Shifting the density of four strictly correlated dipoles on 7 sites of a square lattice

A finite lattice model has four dipoles, at most one per site. The sites are A (0,0), B (0,1), C (1,1), D (0,2), E (0,3), F (1,3), G (1,4):

  A
  B C
  D
  E F
    G

The dipolar pair energy 400/r³ is rounded to w = 400, 141, 50, 36, 15, 13, 6 at squared distances r² = 1, 2, 4, 5, 9, 10, 17. For 0 ≤ x ≤ 0.7 the mean occupations are ρ = A 0.2 + x, B 0.5, C 1 − x, D 0.3 + x, E 0.4, F 0.6, G 1 − x. A plan is a mixture of configurations (lists of occupied sites) with these means, and V(x) is the least mean repulsion of any plan.

The pair energies are
    B   C   D   E   F   G
A 400 141  50  15  13   6
B     400 400  50  36  13
C         141  36  50  15
D             400 141  36
E                 400 141
F                     400

Lower bounds. For a potential u on the sites, let c be the least of repulsion minus summed u over the 35 configurations. Averaging over a plan gives V(x) ≥ c + Σ u_i ρ_i(x), a line of slope u_A + u_D − u_C − u_G. Each u below is optimal at the stated x, and a configuration that attains c is in brackets.
1. At x = 0, u = (0, 301, 137, 170, 137, 396, 247) has c = 536 − 703 = −167 (ACDF) and Σuρ = 877.9 − 214x, so V ≥ 710.9 − 214x.
2. At x = 0.7, u = (247, 639, 135, 662, 394, 147, 0) has c = 1040 − 1695 = −655 (ABDF) and Σuρ = 948.3 + 774x, so V ≥ 293.3 + 774x.
3. Lines 1 and 2 cross at x ≈ 0.42, where u = (0, 392, 30, 415, 289, 275, 128) has c = 625 − 809 = −184 (ABEG) and Σuρ = 759.1 + 257x, so V ≥ 575.1 + 257x.
4. Lines 1 and 3 cross at x ≈ 0.29, where u = (0, 380, 137, 249, 137, 396, 247) has c = 536 − 782 = −246 (ACDF) and Σuρ = 941.1 − 135x, so V ≥ 695.1 − 135x.
5. Lines 2 and 3 cross at x ≈ 0.55, where u = (112, 504, 0, 527, 259, 245, 98) has c = 1040 − 1388 = −348 (ABDF) and Σuρ = 781.1 + 541x, so V ≥ 433.1 + 541x.
6. Lines 3 and 4 cross at x ≈ 0.31, where u = (0, 380, 30, 403, 289, 287, 140) has c = 625 − 809 = −184 (ABEG) and Σuρ = 768.7 + 233x, so V ≥ 584.7 + 233x.

Upper bounds. At both ends, and wherever the highest line changes, a plan attains it:
x = 0: 0.3 BCFG + 0.3 CDFG + 0.2 ACEG + 0.2 BCEG costs 0.3·914 + 0.3·783 + 0.2·354 + 0.2·655 = 710.9.
Lines 1 and 4, x = 15.8/79 = 0.2: 0.4 BCEG + 0.2 ACDF + 0.2 ADFG + 0.1 BCFG + 0.1 CDFG costs 0.4·655 + 0.2·536 + 0.2·646 + 0.1·914 + 0.1·783 = 668.1.
Lines 4 and 6, x = 110.4/368 = 0.3: 0.4 BCEG + 0.3 ACDF + 0.2 ADFG + 0.1 BDFG costs 0.4·655 + 0.3·536 + 0.2·646 + 0.1·1026 = 654.6.
Lines 6 and 3, x = 9.6/24 = 0.4: 0.4 ACDF + 0.2 BCEG + 0.2 BDFG + 0.1 ABEG + 0.1 ADEG costs 0.4·536 + 0.2·655 + 0.2·1026 + 0.1·625 + 0.1·648 = 677.9.
Lines 3 and 5, x = 142/284 = 0.5: 0.5 ACDF + 0.2 ABEG + 0.2 BDEG + 0.1 BDFG costs 0.5·536 + 0.2·625 + 0.2·1040 + 0.1·1026 = 703.6.
Lines 5 and 2, x = 139.8/233 = 0.6: 0.4 ACDF + 0.2 ABDF + 0.2 BDEG + 0.1 ABEG + 0.1 ADEG costs 0.4·536 + 0.2·1040 + 0.2·1040 + 0.1·625 + 0.1·648 = 757.7.
x = 0.7: 0.4 ABDF + 0.2 ACDF + 0.2 ADEG + 0.1 ACDE + 0.1 BDEG costs 0.4·1040 + 0.2·536 + 0.2·648 + 0.1·783 + 0.1·1040 = 835.1.
Mixing neighbouring plans attains it in between, so V is exact throughout. Its greatest sag below its end-to-end chord is 109.53, and relative to that the largest gap was 58% with 2 lines, 12% with 3 or 4 and 2.1% with 5.

At a kink two potentials are optimal, so their difference stops a combination of counts n from fluctuating:
x | slope | in every optimal plan
0.2 | −214 → −135 | n(BD) = 1
0.3 | −135 → 233 | 261n(D) + 259n(E) + 107n(AB) − 2n(F) = 366, and also n(AB) = 1
0.4 | 233 → 257 | n(BD) − n(FG) = 0
0.5 | 257 → 541 | n(ABD) = 2
0.6 | 541 → 774 | n(FG) = 1
For any bias b between −135 and 233, V(x) − bx is least at x = 0.3.